Ising model on the triangular bilayer, with J₁, J₁′, J₂, J₄, J₄′ and J₅

The infinite triangular bilayer consists of the integer points (x, y, z) with z = 0 or 1, with metric R² = x² + xy + y² + z². Each site has a spin σ = ±1, and H = Σ J σᵢσⱼ, counting each pair once, with couplings labelled by symmetry class.

class | R² | example | pairs per site
1 | 1 | (0,0,0) to (1,0,0), Δz = 0 | 3
1′ | 1 | (0,0,0) to (0,0,1), Δz = ±1 | 1/2
2 | 2 | (0,0,0) to (1,0,1) | 3
4 | 4 | (0,0,0) to (2,0,0), Δz = 0 | 3
4′ | 4 | (0,0,0) to (1,1,1), Δz = ±1 | 3
5 | 5 | (0,0,0) to (2,0,1) | 3

Bound the ground-state energy per site, E₀, for (J₁, J₁′, J₂, J₄, J₄′, J₅) = (4, −2, −1, 1, 1, −1), (4, 2, 4, 3, 1, 2), (4, −4, 1, 1, −2, 3), (6, 2, −5, 4, −1, 1) and (4, 3, 1, 2, −1, −1).

With spatial averages C = ⟨σᵢσⱼ⟩, the energy per site is E = 3J₁C₁ + (1/2)J₁′C₁′ + 3J₂C₂ + 3J₄C₄ + 3J₄′C₄′ + 3J₅C₅. An inequality that holds in every state of a small cluster can be averaged over all the cluster's symmetry images. That makes it a linear constraint on these moments in any configuration, periodic or not. Below, a, b, c, … are the values on a cluster's sites, in order, and brackets give the classes of their pairs. Each step adds a constraint that the last optimum violates, and minimizes E again. The steps were picked from a wider search, with the final certificate known.

For (4, −2, −1, 1, 1, −1), E = 12C₁ − C₁′ − 3C₂ + 3C₄ + 3C₄′ − 3C₅. Term by term, E ≥ −25 at the moments (C₁, C₁′, C₂, C₄, C₄′, C₅) = (−1, 1, 1, −1, −1, 1).
On the equilateral triangle a (0,0,0), b (1,0,0), c (0,1,0) [all pairs in class 1], ⟨(a+b+c)²⟩ = 3 + 6C₁ ≥ 1, as the sum is odd, so L₁ = 1 + 3C₁ ≥ 0. It was −2 at the last optimum; now linear programming gives E ≥ −17 at (−1/3, 1, 1, −1, −1, 1).
On the right triangle a (0,0,0), b (2,0,0), c (1,0,1) [ac, bc in class 2; ab in 4], (a+b−c)² ≥ 1 gives L₂ = 1 − 2C₂ + C₄ ≥ 0. It was −2; now E ≥ −14 at (−1/3, 1, 0, −1, −1, 1).
On (0,0,0), (0,2,0), (2,0,1) [ab in 4; ac, bc in 5], (a+b−c)² ≥ 1 gives L₃ = 1 + C₄ − 2C₅ ≥ 0. It was −2; now E ≥ −11 at (−1/3, 1, 1, 1, −1, 1).
On (0,0,0), (0,1,0), (1,0,1) [ab in 1; ac, bc in 2], (a+b−c)² ≥ 1 gives L₄ = 1 + C₁ − 2C₂ ≥ 0. It was −4/3, but (−1/3, 1, 1/3, −1/3, −1, 1/3) still reaches −11.
On (0,0,0), (2,0,0), (0,0,1) [ac in 1′; ab in 4; bc in 5], (a+b−c)² ≥ 1 gives L₅ = 1 − C₁′ + C₄ − C₅ ≥ 0. It was −2/3; now E ≥ −31/3 at (−1/3, 1/3, 1/3, −1/3, −1, 1/3).
On the tetrahedron a (0,0,1), b (0,0,0), c (2,−1,1), d (1,1,0) [ab in 1′; bc, cd, da in 4′], one of a = b, b ≠ c, c ≠ d, d ≠ a must fail. Their failure rates obey (1 − C₁′)/2 + 3(1 + C₄′)/2 ≥ 1, or L₆ = 2 − C₁′ + 3C₄′ ≥ 0. It was −4/3; now E ≥ −9 at (−1/3, 1/3, 1/3, −1/3, −5/9, 1/3).
The certificate is E + 9 = 4L₁ + (3/2)L₂ + (3/2)L₃ + L₆, in which no term is negative. From above, a search of periodic cells suggests σ = −1 only at (0,0,0), (1,0,1), (0,1,1), with periods (1,1,0), (−1,2,0) (6-site cell). Per cell 12 of 18, 3 of 3, 6 of 18, 12 of 18, 18 of 18 and 6 of 18 pairs are antiparallel, and the moments are (−1/3, −1, 1/3, −1/3, −1, 1/3), so E₀ = −9.
Relative to the ordering energy (a uniformly random configuration’s energy minus this one’s), 9, the gap went 178%, 89%, 56%, 22%, 22%, 15%, 0, and dropping one constraint reopens it to 89% (L₁), 11% (L₂), 33% (L₃) or 15% (L₆). The simpler choice of σ = −1 only where y ≡ 0 mod 2 (4-site cell) has moments (−1/3, 1, −1/3, 1, −1/3, 1), so the certificate's nonzero term is L₂ = 8/3, and it lies (3/2)·(8/3) = 4 above the lower bound.

For (4, 2, 4, 3, 1, 2), E = 12C₁ + C₁′ + 12C₂ + 9C₄ + 3C₄′ + 6C₅. With L₁ to L₆, E ≥ −35 at (−1/3, −1, −1, −1, −1, −1).
On the sites of L₂, (a+b+c)² ≥ 1 gives L₇ = 1 + 2C₂ + C₄ ≥ 0. It was −2; now E ≥ −23 at (−1/3, −1, 0, −1, −1, −1).
On the sites of L₃, (a+b+c)² ≥ 1 gives L₈ = 1 + C₄ + 2C₅ ≥ 0. It was −2; now E ≥ −17 at (−1/3, −1, −1, 1, −1, −1).
On (0,0,0), (1,0,0), (0,0,1) [ab in 1; ac in 1′; bc in 2], (a+b+c)² ≥ 1 gives L₉ = 1 + C₁ + C₁′ + C₂ ≥ 0. It was −4/3; now E ≥ −49/3 at (−1/3, −2/3, 0, −1, −8/9, 0).
On (0,0,0), (2,0,0), (0,1,1) [ac in 2; ab in 4; bc in 4′], (a+b+c)² ≥ 1 gives L₁₀ = 1 + C₂ + C₄ + C₄′ ≥ 0. It was −8/9; now E ≥ −15 at (−1/3, 0, −2/3, 1/3, −2/3, −2/3).
On (0,0,0), (1,0,0), (2,0,1) [ab in 1; bc in 2; ac in 5], (a+b+c)² ≥ 1 gives L₁₁ = 1 + C₁ + C₂ + C₅ ≥ 0. It was −2/3; now E ≥ −43/3 at (−1/3, −1/3, −1/3, −1/3, −1/3, −1/3).
On a (0,0,0), b (1,0,0), c (0,1,0), d (0,0,1), e (1,0,1) [ab, ac, bc, de in 1; ad, be in 1′; ae, bd, cd, ce in 2], ⟨(a+b+c+d+e)²⟩ = 5 + 8C₁ + 4C₁′ + 8C₂ ≥ 1, so L₁₂ = 1 + 2C₁ + C₁′ + 2C₂ ≥ 0. It was −2/3; now E ≥ −41/3 at (−1/3, 1/3, −1/3, −1/3, −1/3, −1/3).
On a (0,−1,0), b (−1,0,0), c (0,0,0), d (1,0,1), e (0,1,1) [ab, ac, bc, de in 1; cd, ce in 2; ad, be in 4′; ae, bd in 5], ⟨(a+b+c+d+e)²⟩ = 5 + 8C₁ + 4C₂ + 4C₄′ + 4C₅ ≥ 1, so L₁₃ = 1 + 2C₁ + C₂ + C₄′ + C₅ ≥ 0. It was −2/3; now E ≥ −121/9 at (−1/3, −1/9, −1/9, −7/9, −1/9, −1/9).
On (0,0,0), (2,0,0), (0,2,0) [all pairs in class 4], (a+b+c)² ≥ 1 gives L₁₄ = 1 + 3C₄ ≥ 0. It was −4/3; now E ≥ −35/3 at (−1/3, 1/3, −1/3, −1/3, 1/3, −1/3).
The certificate is E + 35/3 = (4/3)L₁ + (7/2)L₇ + (3/2)L₈ + L₁₂ + 3L₁₃ + (4/3)L₁₄. Take σ = −1 only at (0,0,0), (1,0,0), (0,0,1), with periods (1,1,0), (−1,2,0) (6-site cell). Per cell 12 of 18, 1 of 3, 12 of 18, 12 of 18, 6 of 18 and 12 of 18 pairs are antiparallel, which matches the optimum, so E₀ = −35/3.
Relative to the ordering energy, 35/3, the gap went 200%, 97%, 46%, 40%, 29%, 23%, 17%, 15%, 0, and dropping one constraint reopens it to 1.9% (L₁), 13% (L₇), 5.7% (L₁₂), 17% (L₁₃) or 15% (L₁₄). Dropping just L₈ costs nothing. For general couplings the multipliers are (3J₁ − J₁′ − 6J₄′)/3 on L₁, (3J₂ − J₁′ − 3J₄′)/2 on L₇, (3J₅ − 3J₄′)/2 on L₈, J₁′/2 on L₁₂, 3J₄′ on L₁₃ and (J₁′ − 3J₂ + 6J₄ + 6J₄′ − 3J₅)/6 on L₁₄. Varying J₄′ alone, the proof holds for 0 ≤ J₄′ ≤ 5/3. Below 0 the structure is beaten by σ = −1 only where x − y + 3z ≡ 0, 1, 4 mod 6 (12-site cell), with moments (−1/3, 1/3, −1/3, −1/3, 7/9, −1/3).

For (4, −4, 1, 1, −2, 3), E = 12C₁ − 2C₁′ + 3C₂ + 3C₄ − 6C₄′ + 9C₅. With L₁ to L₁₄, E ≥ −17 at (−1/3, 1, −1/3, −1/3, 1, −1/3).
The certificate is E + 17 = 3L₁ + 3L₈ + 3L₁₁ + 2(1 − C₁′) + 6(1 − C₄′). Take σ = +1 only where x − y ≡ 0 mod 3 (6-site cell). Per cell 12 of 18, 0 of 3, 12 of 18, 12 of 18, 0 of 18 and 12 of 18 pairs are antiparallel, which matches the optimum, so E₀ = −17.
Relative to the ordering energy, 17, dropping one constraint reopens the gap to 24% (L₁), 24% (L₈) or 12% (L₁₁). For general couplings the multipliers are (2J₁ − J₂ + 2J₄ − J₅)/2 on L₁, (3J₂ + 6J₄ − 3J₅)/4 on L₇, (6J₄ + 3J₅ − 3J₂)/4 on L₈, (3J₂ − 6J₄ + 3J₅)/2 on L₁₁, −J₁′/2 on (1 − C₁′) and −3J₄′ on (1 − C₄′). Varying J₄′ alone, the proof holds for J₄′ ≤ 0. Above 0 the structure is beaten by σ = −1 only where x − y ≡ 0, 1 mod 4 (8-site cell), with moments (−1/3, 1, −1/3, −1/3, 1/3, −1/3).

For (6, 2, −5, 4, −1, 1), E = 18C₁ + C₁′ − 15C₂ + 12C₄ − 3C₄′ + 3C₅. With L₁ to L₁₄, E ≥ −20 at (−1/3, −1, 1/3, −1/3, 1, −1/3).
On (0,0,0), (1,0,0), (1,1,1) [ab in 1; bc in 2; ac in 4′], (a+b−c)² ≥ 1 gives L₁₅ = 1 + C₁ − C₂ − C₄′ ≥ 0. It was −2/3; now E ≥ −18 at (−1/3, −1, 1/3, −1/3, 1/3, −1/3).
On the sites of L₅, (a+b+c)² ≥ 1 gives L₁₆ = 1 + C₁′ + C₄ + C₅ ≥ 0. It was −2/3; now E ≥ −52/3 at (−1/3, −1/3, 1/3, −1/3, 1/3, −1/3).
On a (0,0,0), b (2,0,0), c (0,2,0), d (0,0,1), e (2,0,1) [ad, be in 1′; ab, ac, bc, de in 4; ae, bd, cd, ce in 5], ⟨(a+b+c+d+e)²⟩ = 5 + 4C₁′ + 8C₄ + 8C₅ ≥ 1, so L₁₇ = 1 + C₁′ + 2C₄ + 2C₅ ≥ 0. It was −2/3; now E ≥ −50/3 at (−1/3, 1/3, 1/3, −1/3, 1/3, −1/3).
On a (0,0,0), b (1,0,0), c (2,0,0), d (0,1,0), e (1,−1,1), f (0,0,1), g (1,0,1), k (1,1,1), add these lines, whose means follow the arrows:
  ab + ad + bd + ef + gk → 5C₁
  −(ae + ag + bf + bk + cg + ck + df + dg + dk) − 2be → −11C₂
  ac + ek → 2C₄
  −(ak + de) → −2C₄′
  cf → C₅
Over 2⁸ states the least sum is −5, so L₁₈ = 5 + 5C₁ − 11C₂ + 2C₄ − 2C₄′ + C₅ ≥ 0. It was −2; now E ≥ −85/6 at (−1/3, −2/3, 1/6, −1/3, 1/2, 1/6).
On the sites of L₁₃, ⟨(a+b+c−d−e)²⟩ = 5 + 8C₁ − 4C₂ − 4C₄′ − 4C₅ ≥ 1, so L₁₉ = 1 + 2C₁ − C₂ − C₄′ − C₅ ≥ 0. It was −1/2; now E ≥ −14 at (−1/3, −1, 1/3, −1/3, −1/3, 1/3).
The certificate is E + 14 = (32/9)L₁ + (22/9)L₁₄ + L₁₇ + (4/3)L₁₈ + (1/3)L₁₉. Take σ = −1 only where x − y + 2z ≡ 0, 1 mod 4 (8-site cell). Per cell 16 of 24, 4 of 4, 8 of 24, 16 of 24, 16 of 24 and 8 of 24 pairs are antiparallel, which matches the optimum, so E₀ = −14.
Relative to the ordering energy, 14, the gap went 43%, 29%, 24%, 19%, 1.2%, 0, and dropping one constraint reopens it to 13% (L₁), 18% (L₁₄), 4.8% (L₁₇), 19% (L₁₈) or 1.2% (L₁₉). The simpler choice of σ = −1 only at (0,0,0), (1,0,1), (0,1,1), with periods (1,1,0), (−1,2,0) (6-site cell) has moments (−1/3, −1, 1/3, −1/3, −1, 1/3), so the certificate's nonzero terms are L₁₈ = 4/3 and L₁₉ = 2/3, and it lies (4/3)·(4/3) + (1/3)·(2/3) = 2 above the lower bound.

For (4, 3, 1, 2, −1, −1), E = 12C₁ + (3/2)C₁′ + 3C₂ + 6C₄ − 3C₄′ − 3C₅. With L₁ to L₁₉, E ≥ −17/2 at (−1/3, 1/3, −1/3, −1/3, 1, −1/3).
On a (1,−1,0), b (0,0,0), c (1,0,0), d (0,1,0), e (2,0,1) [ab, ac, bc, bd, cd in 1; ce in 2; ad in a further class 3, with R² = 3; ae, de in 4′; be in 5], ⟨(a+b+c+d−e)²⟩ = 5 + 10C₁ − 2C₂ − 4C₄′ − 2C₅ + 2C₃ ≥ 1, so 2 + 5C₁ − C₂ − 2C₄′ − C₅ + C₃ ≥ 0. On a (0,0,0), b (1,0,0), c (2,0,0), d (1,0,1), e (0,2,1) [ab, bc in 1; bd in 1′; ad, cd in 2; de in 3; ac in 4; be in 4′; ae, ce in 5], ⟨(a+b+c+d−e)²⟩ = 5 + 4C₁ + 2C₁′ + 4C₂ + 2C₄ − 2C₄′ − 4C₅ − 2C₃ ≥ 1, so 2 + 2C₁ + C₁′ + 2C₂ + C₄ − C₄′ − 2C₅ − C₃ ≥ 0. Adding these two cancels C₃ and leaves L₂₀ = 4 + 7C₁ + C₁′ + C₂ + C₄ − 3C₄′ − 3C₅ ≥ 0. It was −2/3; now E ≥ −47/6 at (−1/3, 1/3, −1/3, −1/3, 7/9, −1/3).
The certificate is E + 47/6 = (4/3)L₁ + (1/2)L₇ + (1/2)L₁₂ + (3/2)L₁₄ + L₂₀. Take σ = −1 only where x − y + 3z ≡ 0, 1, 4 mod 6 (12-site cell). Per cell 24 of 36, 2 of 6, 24 of 36, 24 of 36, 4 of 36 and 24 of 36 pairs are antiparallel, which matches the optimum, so E₀ = −47/6.
Relative to the ordering energy, 47/6, the gap went 8.5%, 0, and dropping one constraint reopens it to 6.2% (L₁), 2.8% (L₇), 4.3% (L₁₂), 21% (L₁₄) or 8.5% (L₂₀). For general couplings the multipliers are (3J₁ − J₁′ + 5J₄′)/3 on L₁, (3J₂ − J₁′ − J₄′)/2 on L₇, (3J₅ − 3J₄′)/2 on L₈, (J₁′ + 2J₄′)/2 on L₁₂, (J₁′ − 3J₂ + 6J₄ + 6J₄′ − 3J₅)/6 on L₁₄ and −J₄′ on L₂₀. Varying J₁′ alone, the proof holds for 2 ≤ J₁′ ≤ 4. Below 2 the structure is beaten by σ = +1 only where x − y ≡ 0 mod 3 (6-site cell), with moments (−1/3, 1, −1/3, −1/3, 1, −1/3).

The searches whose results were kept took 1 s.